Quantum Max Cut on a graph with 7 vertices and 9 edges

On 7 qubits, hᵢⱼ = (1 − SWAPᵢⱼ)/2 projects on a singlet. Bound the top eigenvalue λ of Σ hᵢⱼ over the 9 edges 1–2, 2–3, 3–4, 3–5, 3–7, 4–5, 4–7, 5–6, 6–7.

Bounds are rounded outwards (lower ones down, upper ones up). Percentages come from the printed bounds, and the share of λ that the matching achieves is rounded down.

Any state's score bounds λ from below. A maximum cut, {1,3,4,6} | {2,5,7}, misses 3–4, and scores 8/2 as a product state. Singlets on the matching 2–3, 4–7, 5–6 leave 1/4 on the other edges, and score 3 + 6/4 = 4.5.

From above, a star of d edges has Σh ≤ (d+1)/2, so the positive parts of 2⟨h⟩ − 1 form a fractional matching. Its dual, yᵢ + yⱼ ≥ 1 with y = 1 on {2} and 1/2 on {3…7} (0 elsewhere), gives λ ≤ (9 + 3.5)/2 = 6.25.

Squares of Hermitian operators are nonnegative, and expand by h² = h and {hᵢⱼ, hᵢₖ} = (hᵢⱼ + hᵢₖ − hⱼₖ)/2. Images are under (5 7).
  (3 − 2(h₁₂ + h₂₃))² = 9 − 6(h₁₂ + h₂₃) − 2h₁₃, weight 3
  (2 − (h₃₅ + h₄₅ + h₅₆))² = 4 − 2(h₃₅ + h₄₅ + h₅₆) − 0.5(h₃₄ + h₃₆ + h₄₆), weight 6, 2 images
  (3 − 2(h₅₆ + h₆₇))² = 9 − 6(h₅₆ + h₆₇) − 2h₅₇, weight 1
  (3 − 2(h₃₄ + h₃₅ + h₄₅))² = 9 − 6(h₃₄ + h₃₅ + h₄₅), weight 1, 2 images
The weighted sum is ≥ 0, with constant 3×9 + 2×6×4 + 9 + 2×9 = 102. Dropping non-edges, each coefficient of −h should reach 18:
  1–2: 3×6 = 18
  2–3: 3×6 = 18
  3–4: 2×6×0.5 + 2×6 = 18
  3–5, 3–7: 6×2 + 6 = 18
  4–5, 4–7: 6×2 + 6 = 18
  5–6, 6–7: 6×2 + 6 = 18
So λ ≤ 102/18 < 5.6667.

Diagonalization certifies 5.42030 ≤ λ ≤ 5.42031. Measured from the lower end, the stars are 15% off and these squares 4.5%. At level k of a hierarchy, a semidefinite program finds the best sum of squares of degree-k polynomials in Paulis or swaps:
  Pauli level 1 (16 moments): λ ≤ 7.5001, 38% off
  swap level 1 (81 moments): λ ≤ 5.4634, 0.80% off
  Pauli level 2 (81 moments): λ ≤ 5.4275, 0.13% off
  swap level 2 (141 moments, 1 s): λ ≤ 5.42031, <0.001% off

Uncertified ⟨h⟩ at swap level 1 (in brackets, the top eigenstate), for one edge of each symmetry class: 0.81 (0.84) on 1–2, 0.66 (0.62) on 2–3, 0.14 (0.05) on 3–4, 0.55 (0.56) on 3–5, 0.66 (0.71) on 4–5, 0.72 (0.69) on 5–6. The relaxation puts 4.069 on the 10 pairs within {3…7}, where a total spin ≥ 1/2 allows (5 − 1)(5 + 3)/8 = 4. That constraint alone gives 5.4383, closing 58% of the gap.

Total spin 7/2 scores 0. For each lower total spin S, the top eigenvalue, and its bound from swap level 1 with ⟨hS²⟩ = S(S+1)⟨h⟩ imposed:
  S = 5/2, irrep [6,1], dimension 7 − 1 = 6: x/2 ≈ 2.707, where x² − 8x + 14 = 0; bound 2.708
  S = 3/2, irrep [5,2], dimension 21 − 7 = 14: 4.375; bound 4.467
  S = 1/2, irrep [4,3], dimension 35 − 21 = 14: 5.420; bound 5.447
Only S = 1/2 has a bound reaching λ.

By the printed squares alone, the matching achieves 4.5/5.6667 ≥ 79.4% of λ.